A parabolic quantum dot with Rashba coupling in a magnetic field

An electron in the continuum plane has H = ½π² + 18r² + 0.25(σ_xπ_y − σ_yπ_x) − 0.25σ_z, with π = p + 1.75(−y, x) for a field B = 3.5, Pauli matrices σ and ħ = m = e = 1. Enclose E, the lowest level with J = L_z + σ_z/2 = −3/2.

Bounds, including intermediate ones, are rounded outwards (lower ones down, upper ones up). Relative gaps and percentages come from the printed numbers.

The Fock–Darwin frequencies are Ω = √(36 + 3.0625) = 6.25 and Ω ± B/2 = 8 and 4.5. With n₊ and n₋ circular quanta, L_z = n₊ − n₋ and the energy is 6.25 + 8n₊ + 4.5n₋ − 0.25σ_z. The coupling raises n₊ while turning ↑ to ↓, with the squared element (0.25·8)²(n₊ + 1)/6.25 = 0.64(n₊ + 1), and raises n₋ while turning ↓ to ↑, with 0.2025(n₋ + 1). The sector is a chain with energies aᵢ and bonds bᵢ from i to i + 1:
i | n₊, n₋, spin | aᵢ | bᵢ²
0 | 0, 1, ↓ | 11 | 0.405
1 | 0, 2, ↑ | 15 | 0.64
2 | 1, 2, ↓ | 23.5 | 0.6075
3 | 1, 3, ↑ | 27.5 | 1.28
4 | 2, 3, ↓ | 36 | 0.81
5 | 2, 4, ↑ | 40 | 1.92

Read as a gauge field, the coupling costs 0.0625, and the diamagnetic inequality gives H ≥ 6 − 0.0625 − 0.25 = 5.6875. Completing a square on each mode instead leaves 6.25 − 0.25 − 0.08 for ↑ and 6.25 + 0.25 − 0.045 for ↓, so H ≥ 5.92.

Cutting the chain gives upper bounds. For lower bounds, Cauchy–Schwarz trades each bond b of the tail for shifts −w and −b²/w of its two sites. If the tail then stays above ε, there are at most as many levels below ε as negative pivots dᵢ = aᵢ − ε − bᵢ²/dᵢ₊₁.

Keep 3 sites, with w alternating between 0.037 and 0.052 from b₂ on. Site 3 becomes 27.5 − 0.052 − 0.6075/0.037 ≥ 11.0290810, and site 4 becomes 36 − 0.037 − 1.28/0.052 ≥ 11.3476153. Every two sites these rise by 7.0 and 0.19. At ε = 10.8999772:
  d₂ = 12.6000228 − 0.037 ≈ 12.563023
  d₁ = 4.1000228 − 0.64/12.563023 ≈ 4.04907965
  d₀ = 0.1000228 − 0.405/4.04907965 ≈ 0.000000070
With no negative pivots, E ≥ 10.8999772. The plain cut at ε = 10.8999809 has
  d₂ = 12.6000191
  d₁ = 4.1000191 − 0.64/12.600019 ≈ 4.04922553
  d₀ = 0.1000191 − 0.405/4.04922553 ≈ −0.000000026
With one negative pivot, E ≤ 10.8999809.

Keep 4 sites, with w alternating between 0.052 and 0.028 from b₃ on. Site 4 becomes 36 − 0.028 − 1.28/0.052 ≥ 11.356615384, and site 5 becomes 40 − 0.052 − 0.81/0.028 ≥ 11.019428571. Every two sites these rise by 0.19 and 5.3. At ε = 10.899977296:
  d₃ = 16.600022704 − 0.052 ≈ 16.548023
  d₂ = 12.600022704 − 0.6075/16.548023 ≈ 12.56331137
  d₁ = 4.100022704 − 0.64/12.56331137 ≈ 4.0490807205
  d₀ = 0.100022704 − 0.405/4.0490807205 ≈ 0.00000000059
With no negative pivots, E ≥ 10.899977296. The plain cut at ε = 10.899977308 has
  d₃ = 16.600022692
  d₂ = 12.600022692 − 0.6075/16.600023 ≈ 12.56342636
  d₁ = 4.100022692 − 0.64/12.56342636 ≈ 4.0490811748
  d₀ = 0.100022692 − 0.405/4.0490811748 ≈ −0.00000000019
With one negative pivot, E ≤ 10.899977308.

In exact arithmetic, with gaps relative to the oscillator energy 6.25:
sites | first w | lower | upper | relative gap | seconds
1 | 0.11 | 10.88 | 11.01 | 0.021 | 0.03
2 | 0.052 | 10.8999 | 10.9012 | 2.1e-4 | 0.04
3 | 0.037 | 10.8999772 | 10.8999809 | 5.9e-7 | 0.04
4 | 0.052 | 10.899977296 | 10.899977308 | 1.9e-9 | 0.04

The eigenstate's weights on sites 0 to 3 are about 0.9758, 0.0241, 9.8e-5 and 2.2e-7 (uncertified). They give ⟨σ_z⟩ ≈ −0.952. Second-order perturbation theory from site 0 gives 11 − 0.405/4 ≈ 10.89875, which is below the best lower bound by 0.020% of 6.25.

The lowest level at six values of J:
J | without the coupling | lower | upper
3/2 | 14 | 13.85171 | 13.85172
1/2 | 6 | 5.92522 | 5.92523
−1/2 | 6.5 | 6.44936 | 6.44937
−3/2 | 11 | 10.89997 | 10.89998
−5/2 | 15.5 | 15.35173 | 15.35174
−7/2 | 20 | 19.80457 | 19.80458
Of these, J = 1/2 is the lowest. Any other J has n₊ ≥ 2 or n₋ ≥ 4, so its quanta carry at least 16. Completing squares with a share 0.05 of that energy absorbs the coupling, and leaves at least 6.25 + 0.95·16 + min(−0.25 − 0.08/0.05, 0.25 − 0.045/0.05) ≥ 19.600, so J = 1/2 is the ground state.